Exactly solvable pieces for the spin-3/2 Heisenberg model on the doubly decorated honeycomb lattice, J = (1/2, 1)

Spins 3/2 sit on the infinite honeycomb lattice with two extra sites in a row on every bond. Its 2D cell has eight sites (A1, A2, B1 to B6), and B6(−1,0) is B6 shifted by (−1,0) cells. Each cell's nine bonds form two symmetry classes:
class 1, J₁ = 1/2: A1–B1, A1–B2, A1–B3, A2–B4, A2–B5, A2–B6 (making three-arm stars)
class 2, J₂ = 1: B1–B4, B2–B6(−1,0), B3–B5(0,−1) (making dimers)
H = Σ J Sᵢ·Sⱼ counts each bond once, with ħ = 1. Bound the ground-state energy per site, e.

Decimal bounds are rounded outwards (lower ones down, upper ones up). Gaps and percentages come from the printed numbers.

Let cₖ be the mean of ⟨S·S⟩ over class k. The classes have 3/4 and 3/8 bonds per site, so e = (3/8)c₁ + (3/8)c₂. An operator inequality on a small piece, averaged over its symmetry copies, constrains c₁ and c₂ in any state. Minimizing e under such constraints gives a lower bound. A piece's sites are numbered as listed, and a sum of spins shares its letter with its quantum number.

Single bonds allow −15/4 ≤ c₁, c₂ ≤ 9/4, so e ≥ −45/16, with the optimum c = (−15/4, −15/4).

Stars.
(a) On the two-arm star {B1, A1, B4}, K = S₂+S₃ and T = S₁+K give S₁·K = (1/2)T(T+1) − (1/2)K(K+1) − 15/8, with minimum −6 at (K, T) = (3, 3/2) (next −9/2 at (2, 1/2), then −7/2 at (3, 5/2)). Its bonds 1–2 (class 1) and 1–3 (class 2) give c₁ + c₂ ≥ −6, which the last optimum's −15/2 violates.
By (a), e = (3/8)(c₁ + c₂) ≥ −9/4, now at c = (−9/4, −15/4).

Trial states give upper bounds.
Put A2, B1, B2 and B3 down and A1, B4, B5 and B6 up in every cell. Then 6 of 6 and 3 of 3 bonds are antiparallel, so c = (−9/4, −9/4) and e ≤ −27/16 = −1.6875.
On each antiparallel bond, with i up and j down, now apply exp(−2iθ SˣᵢSʸⱼ), and write s = sin θ, u = cos θ. These gates commute, and a partner of spin S shortens a site's mean spin by u^(2S). Summing 2S over a site's partners gives m = 9 (A1, A2) and 6 (B1, B2, B3, B4, B5, B6). With g = uᵐ⁻¹, a gated bond's ⟨S·S⟩ is multiplied by gᵢgⱼ + s(gᵢ + gⱼ):
  c₁ = −(9/4)u¹³ − (9/4)su⁵ − (9/4)su⁸
  c₂ = −(9/4)u¹⁰ − (9/2)su⁵
At s = 0.16, c ≈ (−2.5629, −2.6512) and e ≤ −1.9552.
Or isolate the bonds {B1, B4}, {B2, B6(−1,0)} and {B3, B5(0,−1)}, repeated in every cell, and leave the other two spins unpolarized. Rotation-averaged ground states make all other bonds vanish. So e ≤ (−3 × 15/4)/8 = −45/32 = −1.40625.

Each row keeps the pieces above it, except in the last column. Gaps run from the exact fractions above to the −1.9552 of the gated state, relative to its magnitude.
pieces added | inequalities kept for these pieces (the strongest for each left side) | e ≥ | gap | e ≥ from these and single bonds
single bonds | 4 | −2.8125 | 44% | −2.8125
stars | 2 | −2.2500 | 15% | −2.2500
Of the inequalities kept in all rows together, one isn't printed above, as no bound in the table needs it.

So −2.2500 ≤ e ≤ −1.9552. With e ≤ −1.9552, the inequalities above force c₁ ≤ −1.463; c₂ ≤ −1.463.

Varying J₁ alone also uses:
  3c₁ ≥ −33/4, from equal weights on the three-arm star {A1, B1, B2, B3}
The bound is then a broken line:
J₁ | optimal c | e ≥
0 to 1/2 | (−9/4, −15/4) | −45/32 − (27/16)J₁
1/2 to 2 | (−11/4, −13/4) | −39/32 − (33/16)J₁